The 2sσ level of CH⁶⁺ at R = 0.5 bohr

An electron in ℝ³ has H = −½Δ − 6/r_A − 1/r_B in atomic units, with A and B fixed 0.5 apart. In ξ = (r_A+r_B)/0.5 and η = (r_B−r_A)/0.5, 2sσ has axial angular momentum m = 0, one node in ξ and no node in η. We enclose the 2sσ eigenvalue E.

Bounds are rounded outwards (lower ones down, upper ones up). Gaps and percentages come from the printed numbers, unless stated otherwise.

At R = 0 the level is the 2s state of charge 7, at −49/8. At large R, 2sσ becomes A's n = 2 parabolic state with n₁ = 1, n₂ = 0, at −9/2.

With E = −8p², 2r_Ar_B(H−E) splits into
X = −∂(ξ²−1)∂ + p²(ξ²−1) − 3.5ξ on ξ > 1 and Y = −∂(1−η²)∂ + p²(1−η²) − 2.5η on |η| < 1.
Let α be X's second eigenvalue, and β Y's lowest. Both grow with p, and they cancel at the p of 2sσ. So any p and λ with α ≥ λ ≥ −β prove E ≥ −8p², and the reverse inequalities prove the reverse.

For a lower bound take p = 0.83 and λ = 0.48, and put ν = 3.5/2p = 175/83 and x = 1.66(ξ−1). Expand in Laguerre functions, f = e^(−x/2) Σ cₖLₖ(x). X is the diagonal 3.32(k+1/2) − ν(ν−1) − 3.5, plus D†D with D = x d/dx + x/2 − 92/83. D†D is a sum of squares that link neighbouring k. Dropping the squares that reach k ≥ 3 can only lower X − 0.48. It leaves a diagonal tail ≥ 5.30 and this form, exact in the proof and rounded here:
−4.657c₀² − 1.337c₁² + 1.983c₂² + (1.108c₀ + c₁)² + (0.1084c₁ + 2c₂)².
Gaussian elimination, here and below on the exact form, gives the pivots −3.43 (c₀), 0.0331 (c₁), 4.56 (c₂). Each negative one counts an eigenvalue under λ, and with one negative pivot, α ≥ 0.48.

On series Σ (2l+1)uₗPₗ(η) of Legendre polynomials, Y + 0.48 has the form Σ [(2l+1)(l²+l−2.02)uₗ² + 2.5(l+1)(uₗ−uₗ₊₁)² + 0.6889(l+1)(l+2)(uₗ−uₗ₊₂)²/(2l+3)]. Dropping the squares that reach l ≥ 4 leaves a tail ≥ 17.98 and this symmetric 4×4 band matrix:
l | diagonal | to l+1 | to l+2 | pivot
0 | 0.9393 | −2.5 | −0.4593 | 0.939
1 | 8.267 | −5 | −0.8267 | 1.61
2 | 32.86 | −7.5 | – | 8.62
3 | 78.19 | – | – | 64.5
With no negative pivot, β ≥ −0.48 and E ≥ −8(0.83)² ≥ −5.512.

For an upper bound keep every square, but set the coefficients with k ≥ 3 or l ≥ 4 to zero, which can only raise α and β. At p = 0.823, λ = 0.44 and ν = 1750/823, X − 0.44 gives
−4.689c₀² − 1.397c₁² + 1.895c₂² + (1.126c₀ + c₁)² + (0.1264c₁ + 2c₂)² + (−0.8736c₂)²,
with pivots −3.42 (c₀), −0.0102 (c₁), 12.9 (c₂), so α < 0.44. Y + 0.44 gives Σ [(2l+1)(l²+l−2.06)uₗ² + 2.5(l+1)(uₗ−uₗ₊₁)² + 0.677329(l+1)(l+2)(uₗ−uₗ₊₂)²/(2l+3)], which is about −0.77 at (u₀, u₁, u₂, u₃) = (14, 5, 1, 0). So β < −0.44 and E < −5.418.

Keeping N Laguerre and L Legendre terms, and tuning p, gives these bounds on E. The spreads are the distances between the two bounds on α, and on β, at the true p.
N | L | α spread | β spread | lower | upper | gap/(−E) | time
0 | 0 | – | – | −10.4 | none | – | 8 ms
3 | 2 | 0.001 | 0.9 | −6.48 | −5.33 | 21% | 7 ms
3 | 4 | 0.001 | 0.005 | −5.4528 | −5.4467 | 0.11% | 7 ms
4 | 6 | 0.0001 | 1×10⁻⁶ | −5.44750 | −5.44735 | 0.0028% | 7 ms
5 | 6 | 2×10⁻⁵ | 1×10⁻⁶ | −5.447441 | −5.447416 | 0.00046% | 7 ms
6 | 6 | 4×10⁻⁶ | 1×10⁻⁶ | −5.4474315 | −5.4474255 | 0.00011% | 7 ms
8 | 8 | 3×10⁻⁷ | 5×10⁻¹¹ | −5.44742802 | −5.44742773 | 5.3×10⁻⁶% | 8 ms
The first row, with no squares, solves 6p + 1.75/p − 3.0625/p² = 6. With long cuts but one whole group of squares omitted, the bound is −7.34 without 2.5(1−η) (35% too low), −6.84 without D†D (26% too low) and −5.88 without p²(1−η²) (7.9% too low).

Uncertified, the eigenfunctions of X and Y for 2sσ have ⟨ξ⟩ = 2.427, ⟨ξ²⟩ = 8.072, ⟨η⟩ = 0.572 and ⟨η²⟩ = 0.476. So ⟨1/r_A⟩ = 4(2.427 + 0.572)/(8.072 − 0.476) = 1.58, ⟨1/r_B⟩ = 4(2.427 − 0.572)/(8.072 − 0.476) = 0.977. Their unrounded values give ⟨−½Δ⟩ = 5.01 and, by the virial theorem, dE/dR = 0.88.

Changing B's charge at R = 0.5, cuts that reach a gap of 0.01% before rounding give:
Z_B | p | N | L | E
0 | 0.75 | 2 | 5 | [−4.5002, −4.4999]
0.25 | 0.77 | 3 | 5 | [−4.7316, −4.7313]
0.5 | 0.79 | 3 | 5 | [−4.9667, −4.9662]
0.75 | 0.81 | 4 | 5 | [−5.2053, −5.2050]
1 | 0.83 | 4 | 5 | [−5.4476, −5.4473]
1.25 | 0.84 | 4 | 5 | [−5.6938, −5.6934]
1.5 | 0.86 | 4 | 5 | [−5.9439, −5.9434]